A lower bound worked in full for singlet dichlorocarbene (CCl₂) with C–Cl1 at 2.5 Å, (4e, 4o)

The model geometry, chosen for the singlet, is C2v, with these bond lengths in Å: each C–Cl 1.72. Angle: Cl1–C–Cl2 109°. From there C–Cl1 is set to 2.5 Å, the pieces moving rigidly. H is the Coulomb Hamiltonian of 4 electrons in the 4 natural orbitals of a ¹A′ CASSCF/def2-SVP solution, with 18 inner orbitals (14 a′, 4 a″) kept full.

Orbitals (Cs labels; main atomic weights):
1 (a′): on C; C 2s 74%, C 2p 19%
2 (a′): σ(C–Cl1); Cl1 3p 56%, C 2p 40%
3 (a′): σ*(C–Cl1); C 2p 55%, Cl1 3p 38%
4 (a″): C 2pπ

With E_pq = Σ_σ a†_pσ a_qσ, and leaving out the constant energy of the nuclei and inner orbitals, H = Σ h_pq E_pq + ½ Σ (pq|rs)(E_pq E_rs − δ_qr E_ps). The integrals below, rounded to whole millihartrees (mEh), define this finite model, whose lower bounds say nothing about the continuum. Those not related to them by permutation symmetry are zero.
h₁₁ = −1926, h₂₂ = −1463, h₃₃ = −1407, h₄₄ = −1598, h₁₂ = −41, h₁₃ = 94, h₂₃ = −193
(11|11) = 588, (22|22) = 386, (33|33) = 424, (44|44) = 634, (11|22) = 371, (11|33) = 421, (11|44) = 569, (22|33) = 390, (22|44) = 356, (33|44) = 412
(12|12) = 66, (13|13) = 61, (14|14) = 112, (23|23) = 151, (24|24) = 19, (34|34) = 18
(11|12) = 56, (11|13) = −51, (11|23) = 131, (12|13) = 33, (12|22) = −9, (12|23) = 61, (12|33) = −7, (12|44) = 73, (13|23) = −21, (13|33) = −28, (13|44) = −39, (14|24) = 29, (14|34) = −7, (22|23) = −13, (23|33) = 29, (23|44) = 151, (24|34) = 12

Enclose its lowest singlet energy E by a trial state and a certificate short enough to check.

Energy bounds are rounded outwards (lower ones down, upper ones up), and floors on eigenvalues and the certificate's constant are rounded down. Gaps come from the printed energies.

The determinant Φ with occupations |2200⟩ has E₀ = 2h₁₁ + 2h₂₂ + (11|11) + (22|22) + 4(11|22) − 2(12|12) = −4452. These orthogonal functions have its spin:
E₃₂²Φ/2, with coupling to Φ (23|23) = 151, lies −2h₂₂ + 2h₃₃ − (22|22) + (33|33) − 4(11|22) + 4(11|33) + 2(12|12) − 2(13|13) = 360 above it
E₄₁²Φ/2, with coupling to Φ (14|14) = 112, lies −2h₁₁ + 2h₄₄ − (11|11) + (44|44) − 4(11|22) + 4(22|44) + 2(12|12) − 2(24|24) = 736 above it
E₄₁E₄₂Φ, with squared norm 2 and coupling to Φ 2(14|24) = 58
E₃₁²E₄₂²Φ/4, with coupling to Φ 0
E₃₁²Φ/2, with coupling to Φ (13|13) = 61
On Φ and these, H − E₀ has the lower triangle [0; 151, 360; 112, 0, 736; 58, 0, −134, 1314; 0, 112, 151, 42, 1112; 61, 66, 18, 0, 19, 780]. The coefficients 1, −0.35, −0.16, −0.06, 0.06, −0.04 give E ≤ −4452 − 88.948/1.1605 ≤ −4528.64. Full CI, which is numerically exact, gives E ≤ −4530.197, so the correlation energy E₀ − E is 78.197 mEh.

On 4 electrons, H is a sum over pairs of K = (h + h′)/3 + v, where h and h′ act on the pair's two electrons and v is their repulsion. A singlet has on average 3 singlet and 3 triplet pairs. Each costs at least K's lowest eigenvalue for its spin (the D condition). The normalized pair 11 has 2×(−1926)/3 + 588 = −696.0, and 12 has (−1926 − 1463)/3 + 371 ± 66. Here are K's blocks, as rounded lower triangles, each with a floor on its eigenvalues that was proved by exact elimination.
Singlet 11, 12, 13, 22, 23, 33, 44: [−696.0; 59.9, −692.7; −27.8, 99.7, −629.0; 66.0, −32.1, 86.3, −589.3; 46.7, 92.3, −41.7, −109.4, −415.7; 61.0, −29.7, 4.7, 151.0, −50.0, −514.0; 112.0, 41.0, −9.9, 19.0, 17.0, 18.0, −431.3] ≥ −845.8
Singlet 14, 24, 34: [−493.7; 88.3, −645.3; −14.7, 98.7, −571.7] ≥ −741.0
Triplet 12, 13, 23: [−824.7; 33.7, −751.0; 29.7, 0.3, −717.7] ≥ −843.9
Triplet 14, 24, 34: [−717.7; 30.3, −683.3; −0.7, 74.7, −607.7] ≥ −750.8
So E ≥ −3×845.8 − 3×843.9 = −5069.1, a gap of 689% of the correlation energy.

Holes give the Q condition. The full shell has the Fock elements F₁₁ = −1926 + 588 + 2×371 − 66 + 2×421 − 61 + 2×569 − 112 = 1145, F₂₂ = −1463 + 386 + 2×371 − 66 + 2×390 − 151 + 2×356 − 19 = 921, F₃₃ = −1407 + 424 + 2×421 − 61 + 2×390 − 151 + 2×412 − 18 = 1233, F₄₄ = −1598 + 634 + 2×569 − 112 + 2×356 − 19 + 2×412 − 18 = 1561, F₁₂ = 130, F₁₃ = −117 and F₂₃ = 342, and the energy tr(h + F) = −1534. Its 4 holes have −F for h and the same repulsion, and form 3 singlet and 3 triplet pairs.
Singlet 11, 12, 13, 22, 23, 33, 44: [−175.3; 17.9, −251.7; −17.0, 50.0, −310.7; 66.0, −74.0, 86.3, −228.0; 46.7, 100.0, −71.3, −179.6, −177.0; 61.0, −29.7, 15.6, 151.0, −120.2, −398.0; 112.0, 41.0, −9.9, 19.0, 17.0, 18.0, −406.7] ≥ −500.1
Singlet 14, 24, 34: [−221.0; 58.7, −452.3; −7.0, 49.0, −501.3] ≥ −536.2
Triplet 12, 13, 23: [−383.7; −16.0, −432.7; 22.0, −29.3, −479.0] ≥ −494.8
Triplet 14, 24, 34: [−445.0; 0.7, −490.3; 7.0, 25.0, −537.3] ≥ −548.6
So E ≥ −1534 − 3×536.2 − 3×548.6 = −4788.4, a gap of 330%.

Subtracting squares first does better. Let γ_pq = ⟨E_pq⟩ and Γ_pq,rs = Σ_στ ⟨a†_pσ a†_qτ a_sτ a_rσ⟩ = Γ_qp,sr = Γ_rs,pq in a real state, so that ⟨H⟩ = Σ h_pq γ_pq + ½ Σ (pr|qs) Γ_pq,rs. ‖B‖² is ⟨B†B⟩ summed over any spin components, P†_pq = a†_p↑a†_q↓ + a†_q↑a†_p↓ (one term if p = q), T†_pq creates a normalized triplet pair, and σ_pq = a†_p σ a_q with Pauli's matrices.
s₁ = ‖P†₂₃ − 0.88P†₂₂ + 0.61P†₁₂ − 0.34P†₃₃‖² = 3.6342 − 0.3721γ₁₁ − 2.1465γ₂₂ − 1.1156γ₃₃ + 1.0736γ₁₂ − 1.22γ₁₃ + 2.44γ₂₃ + 0.3721Γ₁₂,₁₂ + 0.3721Γ₁₂,₂₁ + 0.3872Γ₂₂,₂₂ + Γ₂₃,₂₃ + Γ₂₃,₃₂ + 0.0578Γ₃₃,₃₃ − 1.0736Γ₁₂,₂₂ + 1.22Γ₁₂,₂₃ + 1.22Γ₁₂,₃₂ − 0.4148Γ₁₂,₃₃ − 1.76Γ₂₂,₂₃ + 0.2992Γ₂₂,₃₃ − 0.68Γ₂₃,₃₃
s₂ = ‖E₁₃ + 0.59E₁₂ + 0.13E₃₁‖² = 0.0169γ₁₁ + 0.3481γ₂₂ + γ₃₃ + 1.18γ₂₃ + 0.3481Γ₁₂,₂₁ + 1.0169Γ₁₃,₃₁ + 0.1534Γ₁₁,₂₃ + 0.26Γ₁₁,₃₃ + 1.18Γ₁₂,₃₁
s₃ = ‖T†₁₃ − 0.98T†₂₃‖² = 5.8812 − 1.5γ₁₁ − 1.4406γ₂₂ − 2.9406γ₃₃ + 2.94γ₁₂ + 0.5Γ₁₃,₁₃ − 0.5Γ₁₃,₃₁ + 0.4802Γ₂₃,₂₃ − 0.4802Γ₂₃,₃₂ − 0.98Γ₁₃,₂₃ + 0.98Γ₁₃,₃₂
s₄ = ‖E₁₄ − 0.23E₃₄ + 0.21E₄₁ + 0.08E₄₂‖² = 0.0441γ₁₁ + 0.0064γ₂₂ + 1.0529γ₄₄ + 0.0336γ₁₂ + 1.0441Γ₁₄,₄₁ + 0.0064Γ₂₄,₄₂ + 0.0529Γ₃₄,₄₃ + 0.42Γ₁₁,₄₄ + 0.16Γ₁₂,₄₄ − 0.0966Γ₁₃,₄₄ + 0.0336Γ₁₄,₄₂ − 0.46Γ₁₄,₄₃ − 0.0368Γ₂₃,₄₄
s₅ = ‖P†₂₂ + 0.84P†₁₁ + 0.45P†₃₃ − 0.13P†₁₂‖² = 1.9419 − 0.7225γ₁₁ − 1.0169γ₂₂ − 0.2025γ₃₃ + 0.4784γ₁₂ + 0.3528Γ₁₁,₁₁ + 0.0169Γ₁₂,₁₂ + 0.0169Γ₁₂,₂₁ + 0.5Γ₂₂,₂₂ + 0.10125Γ₃₃,₃₃ − 0.2184Γ₁₁,₁₂ + 0.84Γ₁₁,₂₂ + 0.378Γ₁₁,₃₃ − 0.26Γ₁₂,₂₂ − 0.117Γ₁₂,₃₃ + 0.45Γ₂₂,₃₃
s₆ = ‖σ₁₁ + 0.3σ₁₂‖² = 3γ₁₁ + 0.27γ₂₂ + 1.8γ₁₂ − 3Γ₁₁,₁₁ − 0.18Γ₁₂,₁₂ − 0.09Γ₁₂,₂₁ − 1.8Γ₁₁,₁₂
s₇ = ‖P†₁₁ + 0.27P†₁₂ + 0.24P†₄₄ + 0.16P†₂₃‖² = 1.2546 − 1.0729γ₁₁ − 0.0985γ₂₂ − 0.0256γ₃₃ − 0.0576γ₄₄ − 0.54γ₁₂ − 0.0864γ₁₃ + 0.5Γ₁₁,₁₁ + 0.0729Γ₁₂,₁₂ + 0.0729Γ₁₂,₂₁ + 0.0256Γ₂₃,₂₃ + 0.0256Γ₂₃,₃₂ + 0.0288Γ₄₄,₄₄ + 0.54Γ₁₁,₁₂ + 0.32Γ₁₁,₂₃ + 0.24Γ₁₁,₄₄ + 0.0864Γ₁₂,₂₃ + 0.0864Γ₁₂,₃₂ + 0.1296Γ₁₂,₄₄ + 0.0768Γ₂₃,₄₄
s₈ = ‖P†₂₂ − 0.59P†₂₃ + 0.34P†₁₃ + 0.32P†₃₃‖² = 2.0298 − 0.1156γ₁₁ − 1.3481γ₂₂ − 0.5661γ₃₃ + 0.4012γ₁₂ − 0.2176γ₁₃ + 1.5576γ₂₃ + 0.1156Γ₁₃,₁₃ + 0.1156Γ₁₃,₃₁ + 0.5Γ₂₂,₂₂ + 0.3481Γ₂₃,₂₃ + 0.3481Γ₂₃,₃₂ + 0.0512Γ₃₃,₃₃ + 0.68Γ₁₃,₂₂ − 0.4012Γ₁₃,₂₃ − 0.4012Γ₁₃,₃₂ + 0.2176Γ₁₃,₃₃ − 1.18Γ₂₂,₂₃ + 0.32Γ₂₂,₃₃ − 0.3776Γ₂₃,₃₃
s₉ = ‖E₂₃ + 0.71E₁₂ + 0.39E₃₂ + 0.19E₄₄‖² = 0.6562γ₂₂ + γ₃₃ + 0.0361γ₄₄ + 0.5041Γ₁₂,₂₁ + 1.1521Γ₂₃,₃₂ + 0.0361Γ₄₄,₄₄ + 0.5538Γ₁₂,₂₃ + 1.42Γ₁₃,₂₂ + 0.2698Γ₁₄,₂₄ + 0.78Γ₂₂,₃₃ + 0.5282Γ₂₄,₃₄

In ⟨H⟩ − 64s₁ − 56.8s₂ − 10.3s₃ − 83s₄ − 68s₅ − 36.7s₆ − 227.2s₇ − 117s₈ − 25s₉, these coefficients change:
constant: −3.6342×64 − 5.8812×10.3 − 1.9419×68 − 1.2546×227.2 − 2.0298×117 ≥ −947.75
γ₁₁: −1926 + 0.3721×64 − 0.0169×56.8 + 1.5×10.3 − 0.0441×83 + 0.7225×68 − 3×36.7 + 1.0729×227.2 + 0.1156×117 ≈ −1695.04
γ₂₂: −1463 + 2.1465×64 − 0.3481×56.8 + 1.4406×10.3 − 0.0064×83 + 1.0169×68 − 0.27×36.7 + 0.0985×227.2 + 1.3481×117 − 0.6562×25 ≈ −1108.15
γ₃₃: −1407 + 1.1156×64 − 56.8 + 2.9406×10.3 + 0.2025×68 + 0.0256×227.2 + 0.5661×117 − 25 ≈ −1301.29
γ₄₄: −1598 − 1.0529×83 + 0.0576×227.2 − 0.0361×25 ≈ −1673.21
γ₁₂: −82 − 1.0736×64 − 2.94×10.3 − 0.0336×83 − 0.4784×68 − 1.8×36.7 + 0.54×227.2 − 0.4012×117 ≈ −206.62
γ₁₃: 188 + 1.22×64 + 0.0864×227.2 + 0.2176×117 ≈ 311.17
γ₂₃: −386 − 2.44×64 − 1.18×56.8 − 1.5576×117 ≈ −791.42
Γ₁₁,₁₁: 294 − 0.3528×68 + 3×36.7 − 0.5×227.2 ≈ 266.51
Γ₁₂,₁₂: 371 − 0.3721×64 − 0.0169×68 + 0.18×36.7 − 0.0729×227.2 ≈ 336.08
Γ₁₂,₂₁: 66 − 0.3721×64 − 0.3481×56.8 − 0.0169×68 + 0.09×36.7 − 0.0729×227.2 − 0.5041×25 ≈ −4.6
Γ₁₃,₁₃: 421 − 0.5×10.3 − 0.1156×117 ≈ 402.32
Γ₁₃,₃₁: 61 − 1.0169×56.8 + 0.5×10.3 − 0.1156×117 ≈ −5.14
Γ₁₄,₄₁: 112 − 1.0441×83 ≈ 25.34
Γ₂₂,₂₂: 193 − 0.3872×64 − 0.5×68 − 0.5×117 ≈ 75.72
Γ₂₃,₂₃: 390 − 64 − 0.4802×10.3 − 0.0256×227.2 − 0.3481×117 ≈ 274.51
Γ₂₃,₃₂: 151 − 64 + 0.4802×10.3 − 0.0256×227.2 − 0.3481×117 − 1.1521×25 ≈ 16.6
Γ₂₄,₄₂: 19 − 0.0064×83 ≈ 18.47
Γ₃₃,₃₃: 212 − 0.0578×64 − 0.10125×68 − 0.0512×117 ≈ 195.43
Γ₃₄,₄₃: 18 − 0.0529×83 ≈ 13.61
Γ₄₄,₄₄: 317 − 0.0288×227.2 − 0.0361×25 ≈ 309.55
Γ₁₁,₁₂: 112 + 0.2184×68 + 1.8×36.7 − 0.54×227.2 ≈ 70.22
Γ₁₁,₂₂: 66 − 0.84×68 = 8.88
Γ₁₁,₂₃: 66 − 0.1534×56.8 − 0.32×227.2 ≈ −15.42
Γ₁₁,₃₃: 61 − 0.26×56.8 − 0.378×68 ≈ 20.53
Γ₁₁,₄₄: 112 − 0.42×83 − 0.24×227.2 ≈ 22.61
Γ₁₂,₂₂: −18 + 1.0736×64 + 0.26×68 ≈ 68.39
Γ₁₂,₂₃: 122 − 1.22×64 − 0.0864×227.2 − 0.5538×25 ≈ 10.44
Γ₁₂,₃₁: 66 − 1.18×56.8 ≈ −1.02
Γ₁₂,₃₂: −1.22×64 − 0.0864×227.2 ≈ −97.71
Γ₁₂,₃₃: −42 + 0.4148×64 + 0.117×68 ≈ −7.5
Γ₁₂,₄₄: 58 − 0.16×83 − 0.1296×227.2 ≈ 15.27
Γ₁₃,₂₂: 122 − 0.68×117 − 1.42×25 = 6.94
Γ₁₃,₂₃: −14 + 0.98×10.3 + 0.4012×117 ≈ 43.03
Γ₁₃,₃₂: −42 − 0.98×10.3 + 0.4012×117 ≈ −5.15
Γ₁₃,₃₃: −56 − 0.2176×117 ≈ −81.46
Γ₁₃,₄₄: −14 + 0.0966×83 ≈ −5.98
Γ₁₄,₂₄: 146 − 0.2698×25 ≈ 139.26
Γ₁₄,₄₂: 58 − 0.0336×83 ≈ 55.21
Γ₁₄,₄₃: −14 + 0.46×83 = 24.18
Γ₂₂,₂₃: −26 + 1.76×64 + 1.18×117 = 224.7
Γ₂₂,₃₃: 151 − 0.2992×64 − 0.45×68 − 0.32×117 − 0.78×25 ≈ 44.31
Γ₂₃,₃₃: 58 + 0.68×64 + 0.3776×117 ≈ 145.7
Γ₂₃,₄₄: 24 + 0.0368×83 − 0.0768×227.2 ≈ 9.61
Γ₂₄,₃₄: 302 − 0.5282×25 ≈ 288.8
Sharing each, unrounded, among its equal moments gives new integrals, and a new K.
Singlet 11, 12, 13, 22, 23, 33, 44: [−597.01; 0.95, −602.91; 1.22, −1.42, −601.59; 8.88, −0.34, 4.91, −587.33; −10.90, 8.23, −15.50, −27.65, −512.04; 20.53, −5.30, 15.74, 44.31, −83.52, −476.68; 22.61, 10.80, −4.23, 19.00, 6.79, 18.00, −496.36] ≥ −604.81
Singlet 14, 24, 34: [−528.41; 62.80, −552.65; 24.95, 24.49, −565.89] ≥ −604.80
Triplet 12, 13, 23: [−593.72; −0.39, −591.32; 2.22, −10.34, −545.24] ≥ −593.85
Triplet 14, 24, 34: [−579.09; 7.58, −589.59; 0.77, 0.49, −593.11] ≥ −593.58
So E ≥ −947.75 − 3×604.81 − 3×593.85 = −4543.73, a gap of 17%, and with the short trial state −4543.73 ≤ E ≤ −4528.64.

What each square buys, with the weights optimized afresh each time:
square | E ≥ with those up to it | E ≥ with all but it
s₁ | −4850 | −4643.2
s₂ | −4816 | −4618.2
s₃ | −4795 | −4560.4
s₄ | −4748 | −4616.3
s₅ | −4737 | −4640.9
s₆ | −4711.1 | −4720.5
s₇ | −4636.8 | −4655.0
s₈ | −4600.0 | −4636.3
s₉ | −4543.0 | −4600.0

A semidefinite program over all squares of aa, a†a† and a†a (DQG) certifies −4531.613 (a gap of 1.8%, in 0.05 s). Adding T1 and T2′, the sums of two squares of cubic operators whose three-electron terms cancel, gives −4530.198 (within 0.002 mEh).